Three different atoms in a one-dimensional trap

Atoms A, B and C of masses 2, 1 and 1 move on a continuous line, each in a harmonic trap with ħ = ω = 1. Pairs repel by gδ(x − x′), with g(AB) = 2, g(AC) = 10 and g(BC) = 1. E is the third level of even parity of the internal motion, without the centre of mass's ½.

Bounds are rounded outwards (lower ones down, upper ones up). Gaps come from the printed numbers.

In mass-scaled coordinates this is a plane oscillator, where a pair of reduced mass μ makes a δ line of strength γ = g√μ: 2√(2/3) = 1.6330 for AB, 10√(2/3) = 8.1650 for AC and 1√(1/2) = 0.70711 for BC. Each ordering fills a wedge of angle φ, with cos²φ = (2/3) × (2/3)/2² = 1/9 (70.529°) for BAC, cos²φ = (2/3) × (1/2)/1² = 1/3 (54.736°) for ABC and cos²φ = (2/3) × (1/2)/1² = 1/3 (54.736°) for ACB. Free levels are 1, 3, 3, 3, 5, 5, 5, 5, …, and hard cores on all three pairs give 1 + 180°/54.736° in ACB, so 3 ≤ E ≤ 4.289.

In the free states with (2, 0), (1, 1) and (0, 2) quanta along and across AB, √π V = 1.6330 × [[1, 0, 0], [0, 0, 0], [0, 0, 1/2]] + 8.1650 × [[11/27, −4/27, 4/27], [−4/27, 8/27, 10/27], [4/27, 10/27, 43/54]] + 0.70711 × [[1/3, 0, 1/3], [0, 2/3, −1/3], [1/3, −1/3, 1/2]] ≈ [[5.195, −1.210, 1.445], [−1.210, 2.891, 2.788], [1.445, 2.788, 7.672]], with eigenvalues 0.918, 5.703 and 9.137, so first order estimates 3 + 5.703/√π = 6.218, beyond even the hard-core value.

Weinstein weakens each line by letting it act on only n Hermite modes. With G their free resolvent, each negative eigenvalue of 1/γ + G(ε) is a level lifted above ε. Take ε = 3.32 and the mode exp(−x²/2), which leaves 2.82 for the motion across. On one line G = Γ(−1.16)/2Γ(−0.66) = −0.7603. Between lines √π G = Σⱼ C(2j, j) 4⁻ʲ cos²ʲφ/(2j + 1 − ε):
AB and AC: −1/2.32 − (1/18)/0.32 + (1/216)/1.68 + (5/11664)/3.68 + 4.17×10⁻⁵/5.68 + …, so the whole series gives G = −0.3395
AB and BC: −1/2.32 − (1/6)/0.32 + (1/24)/1.68 + (5/432)/3.68 + (35/10368)/5.68 + …, so G = −0.5208
AC and BC: −1/2.32 − (1/6)/0.32 + (1/24)/1.68 + (5/432)/3.68 + (35/10368)/5.68 + …, so G = −0.5208.
On AB, AC and BC, 1/γ + G = [[0.6124 − 0.7603, −0.3395, −0.5208], [−0.3395, 0.1225 − 0.7603, −0.5208], [−0.5208, −0.5208, 1.4142 − 0.7603]], with eigenvalues −1.10, −0.014 and 0.982. Of four free levels under 3.32, two can stay, so E ≥ 3.32. At 3.37, [[−0.019, −0.321, −0.476], [−0.321, −0.508, −0.476], [−0.476, −0.476, 0.783]] lifts one of four, too few.

Rayleigh–Ritz with polynomials in each wedge's polar coordinates gives upper bounds. Gaps are relative to the shift from 3, about 1.00.
n | trial functions | lower | upper | gap | time
1 | hard cores | 3.32 | 4.29 | 97% | 60 ms
2 | 19 | 3.99 | 4.11 | 12% | 70 ms
4 | 61 | 4.000353 | 4.000404 | 0.0051% | 80 ms
8 | 127 | 4.0003841 | 4.0003860 | 0.00019% | 0.12 s
16 | 271 | 4.00038564 | 4.00038586 | 2.2×10⁻⁵% | 0.26 s
So 4.00038564 ≤ E ≤ 4.00038586. Eight modes give 3.851 without AB (whose trial ⟨V⟩ is 0.100), 3.457 without AC (whose trial ⟨V⟩ is 0.111) and 3.995 without BC (whose trial ⟨V⟩ is 0.004).

The same methods enclose the other low levels of this symmetry.
level | free | bounds (lower at n = 8) | all cores hard
lowest | 1 | [2.6252, 2.6267] | 1 + 180°/70.529° ≈ 3.552 in BAC
second | 3 | [3.318079, 3.318084] | 1 + 180°/54.736° ≈ 4.289 in ABC
fourth | 3 | [4.5057, 4.5099] | 3 + 180°/70.529° ≈ 5.552 in BAC
fifth | 5 | [5.281839, 5.281850] | 1 + 360°/70.529° ≈ 6.104 in BAC
sixth | 5 | [5.489384, 5.489394] | 3 + 180°/54.736° ≈ 6.289 in ABC

Scaling all couplings:
g(AB), g(AC), g(BC) | lower at n = 16 | upper
0.2, 1, 0.1 | 3.293325 | 3.293337
1, 5, 0.5 | 3.8234059 | 3.8234095
4, 20, 2 | 4.1236753 | 4.1236761
20, 100, 10 | 4.2519578 | 4.2519582